A ladder of bounds on the lowest ¹A₁, ³B₂ and ¹B₂ levels of two electrons on charges 1, 1, 1 and 1/2 (60° rhombus, R = 2 bohr)

Two electrons move in the continuum around fixed point charges: X(1), X(2), X(3) and X(4) go round a rhombus of side R, whose angle at X(1) is 60°, where R = 2. In atomic units Ĥ = h₁ + h₂ + 1/r₁₂, with h = −∇²/2 − 1/r_X(1) − 1/r_X(2) − 1/r_X(3) − (1/2)/r_X(4). Energies omit the Coulomb energy among the centres, 3·(1/2)/2 + 2·1/2 + 1/3.464 ≈ 2.039. The point group is C2v, with X(1) at (0, 1.73, −0.14), X(2) at (0, 0, 0.86), X(3) at (0, −1.73, −0.14) and X(4) at (0, 0, −1.14). In each of the sectors ¹A₁ (totally symmetric), ³B₂ (transforming like y) and ¹B₂, the levels are E₀ ≤ E₁ ≤ …, with each multiplet counted once. Enclose E₀.

Bounds are rounded outwards (lower ones and ρ down, upper ones up). Percentage gaps come from the printed numbers.

The simplest bound unites the centres. With the hydrogen-like g_A = −∇²/2 − 3.5/r_A, h = (2/7)g_X(1) + (2/7)g_X(2) + (2/7)g_X(3) + (1/7)g_X(4), so dropping the repulsion and filling each g's shells gives at least −12.25 for singlets (1s²) and −7.65625 for triplets (1s 2s). The states of h below −0.323 are counted by the eigenvalues above 1 of its Birman–Schwinger kernel. Expanding that in 1540 Sturmians, with a bound on the rest, shows that eigenvalue number 29 is at most 0.97, so there are only 28: 12×a₁ + 7×b₂ + 6×b₁ + 3×a₂. Gaussian orbitals |i⟩ approximate those, and 2×b₁ + 4×a₁ + 3×b₂ + a₂ more allow for correlation. Bounds on their residuals prove h ≥ Σ eᵢ|i⟩⟨i| − 0.323(1 − P), where P projects on all 38. These are the main ones used below, with their radius about the centre of charge, their mean inverse distance from each kind of centre (which shows where they sit) and their e:

orbital | √⟨r²⟩ | ⟨1/r_X(1)⟩ | ⟨1/r_X(2)⟩ | ⟨1/r_X(4)⟩ | e
1a₁ | 1.53 | 0.61 | 0.93 | 0.64 | −1.8527
1b₂ | 2.11 | 0.76 | 0.51 | 0.49 | −1.4127
2a₁ | 2.10 | 0.49 | 0.78 | 0.61 | −1.1844
3a₁ | 2.6 | 0.56 | 0.48 | 0.58 | −0.9325
2b₂ | 3.3 | 0.37 | 0.37 | 0.35 | −0.6806
3b₂ | 4.5 | 0.31 | 0.27 | 0.27 | −0.6050

¹A₁ has 16·17/2 (a₁⊗a₁) + 10·11/2 (b₂⊗b₂) + 8·9/2 (b₁⊗b₁) + 4·5/2 (a₂⊗a₂) = 237 configurations. ³B₂ has 16·10 (a₁⊗b₂) + 8·4 (b₁⊗a₂) = 192 configurations. ¹B₂ has 16·10 (a₁⊗b₂) + 8·4 (b₁⊗a₂) = 192 configurations. Without repulsion a configuration has its bare energy, the sum of its e. A state with an electron outside P is only known to lie above −1.8527 − 0.323 = −2.1757, a ceiling on every bound from these orbitals. Bazley's projection restores part of the repulsion: by Cauchy–Schwarz, 1/r₁₂ is at least the operator that is (Q r₁₂ Q)⁻¹ on a set Q of configurations and 0 elsewhere, so that replacement lowers every level.

Alone in Q, a configuration is lifted by 1/⟨r₁₂⟩, which is less than its true ⟨1/r₁₂⟩, while the others stay at their bare energies. The lowest few are:

sector | configuration | bare | ⟨r₁₂⟩ | bare + 1/⟨r₁₂⟩ | ⟨1/r₁₂⟩
¹A₁ | (1a₁)² | −1.8527 − 1.8527 = −3.7054 | 1.961 | −3.20 | 0.666
¹A₁ | 1a₁ 2a₁ | −1.8527 − 1.1844 = −3.0371 | 2.107 | −2.56 | 0.653
¹A₁ | (1b₂)² | −1.4127 − 1.4127 = −2.8254 | 2.657 | −2.45 | 0.553
¹A₁ | 1a₁ 3a₁ | −1.8527 − 0.9325 = −2.7852 | 2.713 | −2.42 | 0.522
³B₂ | 1a₁ 1b₂ | −1.8527 − 1.4127 = −3.2654 | 2.840 | −2.91 | 0.401
³B₂ | 1b₂ 2a₁ | −1.4127 − 1.1844 = −2.5971 | 2.926 | −2.26 | 0.397
³B₂ | 1a₁ 2b₂ | −1.8527 − 0.6806 = −2.5333 | 3.430 | −2.24 | 0.343
³B₂ | 1a₁ 3b₂ | −1.8527 − 0.6050 = −2.4577 | 4.494 | −2.24 | 0.263
¹B₂ | 1a₁ 1b₂ | −1.8527 − 1.4127 = −3.2654 | 1.965 | −2.76 | 0.663
¹B₂ | 1b₂ 2a₁ | −1.4127 − 1.1844 = −2.5971 | 2.594 | −2.21 | 0.503
¹B₂ | 1a₁ 2b₂ | −1.8527 − 0.6806 = −2.5333 | 3.384 | −2.24 | 0.377
¹B₂ | 1a₁ 3b₂ | −1.8527 − 0.6050 = −2.4577 | 4.468 | −2.23 | 0.294

With Q made of all configurations of the lowest orbitals (19 s in all), each sector's first two levels are bounded as follows:

orbitals | size of Q in ¹A₁ | E₀ ≥ | E₁ ≥ | size of Q in ³B₂ | E₀ ≥ | E₁ ≥ | size of Q in ¹B₂ | E₀ ≥ | E₁ ≥
1 | 1 | −3.1954 | −3.0371 | 0 | −3.2654 | −2.5971 | 0 | −3.2654 | −2.5971
2 | 2 | −3.1861 | −3.0371 | 1 | −2.9133 | −2.5971 | 1 | −2.7566 | −2.5971
3 | 4 | −3.1784 | −2.7852 | 2 | −2.9117 | −2.5333 | 2 | −2.7553 | −2.5333
4 | 5 | −3.1760 | −2.7852 | 2 | −2.9117 | −2.5333 | 2 | −2.7553 | −2.5333
6 | 12 | −3.1644 | −2.5539 | 4 | −2.9016 | −2.5333 | 4 | −2.7466 | −2.5333
9 | 18 | −3.1632 | −2.5500 | 13 | −2.8971 | −2.2720 | 13 | −2.7344 | −2.2720
13 | 34 | −3.1609 | −2.5415 | 21 | −2.8968 | −2.2720 | 21 | −2.7342 | −2.2720
28 | 133 | −3.1576 | −2.5370 | 102 | −2.8944 | −2.2436 | 102 | −2.7290 | −2.2625
33 | 184 | −3.1466 | −2.5319 | 147 | −2.8904 | −2.2397 | 147 | −2.7201 | −2.2603
38 | 237 | −3.1421 | −2.5203 | 192 | −2.8866 | −2.2365 | 192 | −2.7081 | −2.2576

For a normalized ψ of K symmetrized correlated Gaussians, λ = ⟨Ĥ⟩ is an upper bound and r = (Ĥ − λ)ψ is the residual. If λ < ρ ≤ E₁, then (Ĥ − E₀)(Ĥ − ρ) ≥ 0, which gives Temple's E₀ ≥ λ − ‖r‖²/(ρ − λ). Even with half its kinetic energy, h is certified to stay above −2.4. So with T the electrons' kinetic energy and any s > 0, Ĥ + c ≥ (T + s)/2 for c = 4.8 + s/2. Dividing the product by Ĥ + c discounts the residual's short wavelengths, and gives the weighted bound E₀ ≥ λ − μ(ρ + c)/(ρ − λ) for a certified μ ≥ 2⟨r|(T + s)⁻¹|r⟩. Both norms are rounded up far enough to cover the rounding of λ.

¹A₁ has ρ = −2.521, s = 1 and c = 5.3:

K | λ | ‖r‖² | μ | Temple's bound | weighted bound | seconds
4 | −3.094 | 0.633 | 0.0642 | −4.20 | −3.406 | 0.1
8 | −3.1159 | 0.459 | 0.0201 | −3.888 | −3.2098 | 0.3
16 | −3.1227 | 0.269 | 0.00605 | −3.570 | −3.1507 | 0.6
32 | −3.12489 | 0.129 | 0.00118 | −3.339 | −3.13033 | 1.6
64 | −3.125294 | 0.0579 | 0.000206 | −3.2212 | −3.126242 | 4.5
128 | −3.125359 | 0.0265 | 2.47×10⁻⁵ | −3.1693 | −3.125473 | 14
256 | −3.1253675 | 0.00959 | 3.03×10⁻⁶ | −3.1413 | −3.1253815 | 56

In the last row ρ − λ = 0.6043675, so the weighted bound subtracts 3.03×10⁻⁶·2.779/0.6043675 ≤ 0.0000140.

³B₂ has ρ = −2.237, s = 1 and c = 5.3:

K | λ | ‖r‖² | μ | Temple's bound | weighted bound | seconds
4 | −2.861 | 0.555 | 0.0376 | −3.751 | −3.046 | 0.1
8 | −2.8743 | 0.424 | 0.0146 | −3.540 | −2.9445 | 0.3
16 | −2.8792 | 0.284 | 0.00448 | −3.322 | −2.9006 | 0.6
32 | −2.88088 | 0.119 | 0.000714 | −3.066 | −2.88428 | 1.5
64 | −2.881130 | 0.0469 | 9.70×10⁻⁵ | −2.9540 | −2.881592 | 4.4
128 | −2.8811639 | 0.0220 | 1.26×10⁻⁵ | −2.9154 | −2.8812239 | 15
256 | −2.88116812 | 0.00845 | 1.91×10⁻⁶ | −2.8943 | −2.88117721 | 55

In the last row ρ − λ = 0.64416812, so the weighted bound subtracts 1.91×10⁻⁶·3.063/0.64416812 ≤ 0.00000909.

¹B₂ has ρ = −2.258, s = 1 and c = 5.3:

K | λ | ‖r‖² | μ | Temple's bound | weighted bound | seconds
4 | −2.653 | 0.687 | 0.0672 | −4.40 | −3.171 | 0.1
8 | −2.674 | 0.501 | 0.0248 | −3.88 | −2.856 | 0.3
16 | −2.6847 | 0.278 | 0.00666 | −3.337 | −2.7322 | 0.5
32 | −2.68727 | 0.149 | 0.00135 | −3.035 | −2.69684 | 1.3
64 | −2.68775 | 0.0663 | 0.000198 | −2.843 | −2.68916 | 4.2
128 | −2.687828 | 0.0262 | 2.59×10⁻⁵ | −2.7488 | −2.688012 | 14
256 | −2.6878371 | 0.0115 | 3.40×10⁻⁶ | −2.7146 | −2.6878612 | 56

In the last row ρ − λ = 0.4298371, so the weighted bound subtracts 3.40×10⁻⁶·3.042/0.4298371 ≤ 0.0000241.

Here are the lower bounds together. In brackets is each one's gap to the best upper bound, relative to the ionization energy (the ion's ground energy, from a separate trial function, less this level's upper bound: −1.851 + 3.125 = 1.274 for ¹A₁, −1.851 + 2.881 = 1.030 for ³B₂, −1.851 + 2.687 = 0.836 for ¹B₂).

method | ¹A₁ | ³B₂ | ¹B₂
united centres | −12.25 (716%) | −7.657 (464%) | −12.25 (1144%)
bare | −3.7054 (46%) | −3.2654 (37%) | −3.2654 (69%)
Bazley, one configuration | −3.1954 (5.5%) | −2.9133 (3.1%) | −2.7566 (8.2%)
Bazley, 38 orbitals | −3.1421 (1.3%) | −2.8866 (0.53%) | −2.7081 (2.4%)
Temple | −3.1413 (1.3%) | −2.8943 (1.3%) | −2.7146 (3.2%)
weighted | −3.1253815 (0.0011%) | −2.88117721 (0.00088%) | −2.6878612 (0.0029%)
E₀ ∈ | [−3.1253815, −3.1253675] | [−2.88117721, −2.88116812] | [−2.6878612, −2.6878371]

³B₂ − ¹A₁ is in [0.24419029, 0.24421338], and the first row whose bound on ³B₂ proves that order is "Bazley, one configuration". ¹B₂ − ¹A₁ is in [0.4375063, 0.4375444], and the first row whose bound on ¹B₂ proves that order is "Bazley, one configuration". Adding at most 2.039 for the centres puts ¹A₁ below −1.086, at least 0.086 below separated centres with one 1s electron on a charge 1 and one 1s electron on another charge 1 (−1/2 − 1/2 = −1), which is not the only way to break up. Adding at least 2.038 for the centres puts ³B₂ above −0.844, at least 0.156 above separated centres with one 1s electron on a charge 1 and one 1s electron on another charge 1. The lowest triplet is ³B₂, as the same methods give ³A₁ ≥ −2.6373, ³B₁ ≥ −2.4520 and ³A₂ ≥ −2.2144. The last trial functions have these means, which are not bounds (Σ runs over the electrons, and equivalent centres are averaged):

state | kinetic energy | r₁₂ | 1/r₁₂ | Σ1/r_X(1) | Σ1/r_X(2) | Σ1/r_X(4)
¹A₁ | 1.082 | 2.44 | 0.504 | 1.238 | 1.622 | 1.228
³B₂ | 1.378 | 3.10 | 0.363 | 1.371 | 1.337 | 1.087
¹B₂ | 1.315 | 2.48 | 0.499 | 1.247 | 1.468 | 1.080